How low can the lattice energy of rigid-ion GdP be, over all crystal structures?

Ions are modelled as classical hard spheres with central point charges: Gd³⁺ of radius 1 Å and P³⁻ of radius 2.1 Å. Two ions that don't overlap have the energy Z_i Z_j/r, with r in Å, so the unit is e²/(4πε₀ Å), about 14.4 eV. The radii only define a model, which needn't reproduce a real compound. Bound E₀, the infimum of the Ewald energy per formula unit over all periodic arrangements with the composition GdP, at any density and with any cell.

Bounds are rounded outwards (lower ones down, upper ones up). Gaps and the bounds on M come from the printed energy bounds.

Onsager spreads each charge over its ion's surface. By Newton's theorem no pair energy changes, and the total with the self-energies Z²/(2R) is a nonnegative field energy. So E₀ ≥ −(9/1 + 9/2.1)/2 ≈ −(9 + 4.2857)/2 ≥ −6.65. Shells of like sign may overlap, since that only lowers their repulsion. So the cations' shells can grow by δ if the anions' shrink by δ. The best δ solves 9/(1 + δ)² = 9/(2.1 − δ)², and δ = 0.55 gives E₀ ≥ −(9/1.55 + 9/1.55)/2 ≈ −(5.8065 + 5.8065)/2 ≥ −5.807.

The contact distances are Gd–Gd 2, Gd–P 3.1, P–P 4.2, and the radius ratio is 0.48. Each structure type (or its antitype) below has its free parameters tuned within a range and is shrunk until ions touch. Only the nearest shells are listed.
type | P around Gd | touching, to 0.5% | volume (Å³) | E, at most
rock salt | 6 at 3.10, 8 at 5.37 | Gd–P | 59.6 | −5.0735
NiAs (c/a = 1.75) | 6 at 3.10, 6 at 5.28 | Gd–P | 59.4 | −5.0304
hexagonal BN (c/a = 1.16) | 5 at 3.10, 15 at 6.20 | Gd–P | 77.4 | −4.9314
wurtzite (c/a = 1.45) | 4 at 3.10, 1 at 4.49 | Gd–P | 90.0 | −4.7714
zinc blende | 4 at 3.10, 12 at 5.94 | Gd–P | 91.7 | −4.7556
CsCl | 8 at 3.64, 24 at 6.96 | P–P | 74.1 | −4.3614
The first is Fm-3m with a = 6.200, Gd at (0, 0, 0), P at (1/2, 1/2, 1/2).
The rock salt type lies 0.7335 above the better smearing bound. No shells overlap in it, so all of that is field energy.

More generally, replace each pair energy by a smooth h_ij(r) that is no larger beyond contact. If the matrix of Fourier transforms ĥ_ij(k) is positive semidefinite, the sum of h over all pairs and self-pairs is a sum of squares over k, so E₀ ≥ −[h_GdGd(0) + h_PP(0)]/2. A semidefinite program takes h_ij as a Gaussian-smoothed pair energy plus a polynomial in r² times a Gaussian, and interval arithmetic verifies it. Its dual is the relaxed optimum, a set of neighbour shells (uncertified, and counted only above 0.02 neighbours) that no crystal need have. Gaps are relative to the best lattice energy found.
method | P touching Gd | h_GdGd(0), h_PP(0) | lower bound | gap | seconds (per Gaussian width)
ionic radii | – | 9.000, 4.286 | −6.65 | 31% | –
shifted radii | – | 5.8065, 5.8065 | −5.807 | 14% | –
degree 3 | 7.52 | 5.124, 5.361 | −5.243 | 3.3% | 0.2
degree 7 | 6.85 | 4.641, 5.672 | −5.1565 | 1.6% | 0.2
degree 15 | 6.73 | 4.57921, 5.70143 | −5.1404 | 1.3% | 0.7
degree 23 | 6.72 | 4.5826, 5.6961 | −5.1394 | 1.3% | 1.2
So −5.1394 ≤ E₀ ≤ −5.0735.

nearest shells | relaxed optimum | rock salt type
Gd around Gd | 11.3 at 4.19, 11.5 at 6.17 | 12 at 4.38, 6 at 6.20
P around Gd | 6.72 at 3.10, 6.06 at 5.34 | 6 at 3.10, 8 at 5.37
P around P | 11.4 at 4.20, 13.3 at 6.27 | 12 at 4.38, 6 at 6.20
Without the hard cores between like charges, the bound falls to −5.179, and the optimum has P–P pairs at 4.03.

Write E = −9M/3.1, so that M is the Madelung constant at the contact distance. The rock salt type has M ≥ 1.7475, and no arrangement of these ions has M > 1.7703.